Lehmann's bounds on two ¹A₁ levels of LiH₄⁵⁺ (centred tetrahedron, R = 1 bohr)

Two electrons move in the continuum around fixed nuclei: Li, H(2), H(3) and H(4) form a regular tetrahedron, at a distance R from H(1) at its centre, where R = 1. In atomic units Ĥ = h₁ + h₂ + 1/r₁₂, with h = −∇²/2 − 1/r_H(1) − 3/r_Li − 1/r_H(2) − 1/r_H(3) − 1/r_H(4). Energies omit the nuclear repulsion, 3·1/1 + 3/1 + 3·1/1.633 + 3·3/1.633 ≈ 13.348. The point group is C3v, with H(1) at (0, 0, 0.29), Li at (0, 0, −0.71) and H(2) at (0.94, 0, 0.62) and the others placed by symmetry. In the sector ¹A₁ (totally symmetric), the levels are E₀ ≤ E₁ ≤ …, with each multiplet counted once. Enclose the lowest few together.

Energy bounds are rounded outwards (lower ones and ρ down, upper ones up), and certified gaps are rounded up. The height above E₀ and its percentage come from the printed bounds.

The states of h below −1.17 are counted by the eigenvalues above 1 of its Birman–Schwinger kernel. Expanding that in 1925 Sturmians, with a bound on the rest, shows that eigenvalue number 30 is at most 0.965, so there are only 29: 10×a₁ + 9×e + a₂. Gaussian orbitals |i⟩ approximate those, and 3×a₁ + 2×e more allow for correlation. Bounds on their residuals prove h ≥ Σ eᵢ|i⟩⟨i| − 1.17(1 − P), where P projects on all 36. These are the main ones used below, with their radius about the centre of charge, their mean inverse distance from each kind of centre (which shows where they sit) and their e:

orbital | √⟨r²⟩ | ⟨1/r_H(1)⟩ | ⟨1/r_Li⟩ | ⟨1/r_H(2)⟩ | e
1a₁ | 0.837 | 1.16 | 2.85 | 0.66 | −7.455
2a₁ | 1.02 | 1.56 | 1.14 | 0.97 | −5.088
3a₁ | 1.78 | 0.84 | 0.81 | 0.59 | −3.075
4a₁ | 1.7 | 0.76 | 0.81 | 0.67 | −2.767
5a₁ | 2.2 | 0.69 | 0.68 | 0.51 | −2.346
6a₁ | 3.0 | 0.51 | 0.45 | 0.45 | −1.728

Without repulsion a configuration has its bare energy, the sum of its e. A state with an electron outside P is only known to lie above −7.455 − 1.17 = −8.625, a ceiling on every bound from these orbitals. Bazley's projection restores part of the repulsion: by Cauchy–Schwarz, 1/r₁₂ is at least the operator that is (Q r₁₂ Q)⁻¹ on a set Q of configurations and 0 elsewhere, so that replacement lowers every level.

Alone in Q, a configuration is lifted by 1/⟨r₁₂⟩, which is less than its true ⟨1/r₁₂⟩, while the others stay at their bare energies. The lowest few are:

sector | configuration | bare | ⟨r₁₂⟩ | bare + 1/⟨r₁₂⟩ | ⟨1/r₁₂⟩
¹A₁ | (1a₁)² | −7.455 − 7.455 = −14.910 | 0.7687 | −13.61 | 1.78
¹A₁ | 1a₁ 2a₁ | −7.455 − 5.088 = −12.543 | 1.224 | −11.73 | 1.15
¹A₁ | 1a₁ 3a₁ | −7.455 − 3.075 = −10.530 | 1.669 | −9.93 | 0.844
¹A₁ | 1a₁ 4a₁ | −7.455 − 2.767 = −10.222 | 1.876 | −9.69 | 0.761
¹A₁ | (2a₁)² | −5.088 − 5.088 = −10.176 | 1.259 | −9.38 | 1.06
¹A₁ | 1a₁ 5a₁ | −7.455 − 2.346 = −9.801 | 2.030 | −9.31 | 0.650
¹A₁ | 1a₁ 6a₁ | −7.455 − 1.728 = −9.183 | 3.013 | −8.85 | 0.469

That projection supplies a ρ ≤ Eₙ. Take the lowest n Ritz functions ψ of K correlated Gaussians, with upper bounds λ and residuals r = (Ĥ − λ)ψ. If their matrix of (Ĥ − x)(Ĥ − ρ) has k negative eigenvalues, then at least k levels lie between x and ρ, so Eₙ₋ₖ > x. That is Lehmann's bound. Even with half its kinetic energy, h is certified to stay above −13.1. So with T the electrons' kinetic energy and any s > 0, Ĥ + c ≥ (T + s)/2 for c = 26.2 + s/2. Dividing the product by Ĥ + c gives a weighted bound, in which (ρ + c)μ takes the place of ‖r‖² when x is near λ, for a certified μ ≥ 2⟨r|(T + s)⁻¹|r⟩. For comparison, "one by one" estimates the gap from applying that to single functions from the top down, each taking as its ρ the better of the result for the level above and Bazley's bound on it.

¹A₁ has 13·14/2 (a₁⊗a₁) + 11·12/2 (e⊗e) + 1·2/2 (a₂⊗a₂) = 158 configurations. With Q made from the lowest orbitals:

orbitals | size of Q | E₀ ≥ | E₁ ≥ | E₂ ≥
1 | 1 | −13.610 | −12.543 | −10.530
2 | 3 | −13.568 | −11.659 | −10.530
4 | 4 | −13.562 | −11.654 | −10.530
5 | 7 | −13.545 | −11.641 | −10.222
8 | 13 | −13.527 | −11.606 | −9.888
13 | 25 | −13.516 | −11.595 | −9.881
19 | 49 | −13.508 | −11.585 | −9.856
29 | 101 | −13.502 | −11.579 | −9.853
31 | 124 | −13.467 | −11.542 | −9.822
36 | 158 | −13.416 | −11.520 | −9.810

Take n = 2, ρ = −9.81, s = 5 and c = 28.7. In brackets is each Ritz value's gap to its weighted lower bound, with both rounded outwards:

K | λ₀ | λ₁ | seconds
8 | −13.232 (0.705) | −11.343 (1.812) | 0.4
16 | −13.278 (0.203) | −11.410 (0.549) | 1.1
32 | −13.294 (0.038) | −11.433 (0.112) | 3.7
64 | −13.2968 (0.0055) | −11.437 (0.019) | 13
128 | −13.29720 (0.00063) | −11.4378 (0.0022) | 50
256 | −13.297244 (0.000079) | −11.43793 (0.00031) | 210

At K = 256, the certified gaps compare with the estimates from the matrix's diagonal alone:

level | ‖r‖²/(ρ − λ) | unweighted gap | μ(ρ + c)/(ρ − λ) | weighted gap | one by one
E₀ | 0.749/3.487244 ≈ 0.21 | 0.23 | 1.44×10⁻⁵·18.89/3.487244 ≈ 7.8×10⁻⁵ | 0.000079 | 0.00013
E₁ | 0.645/1.62793 ≈ 0.40 | 0.40 | 2.59×10⁻⁵·18.89/1.62793 ≈ 0.00030 | 0.00031 | 0.00030

level | leading configurations (uncertified) | best enclosure | height above E₀
E₀ | (1a₁)² 95% | [−13.297323, −13.297244] | —
E₁ | 1a₁ 2a₁ 92% | [−11.43824, −11.43793] | [1.859004, 1.859393] (±0.010%)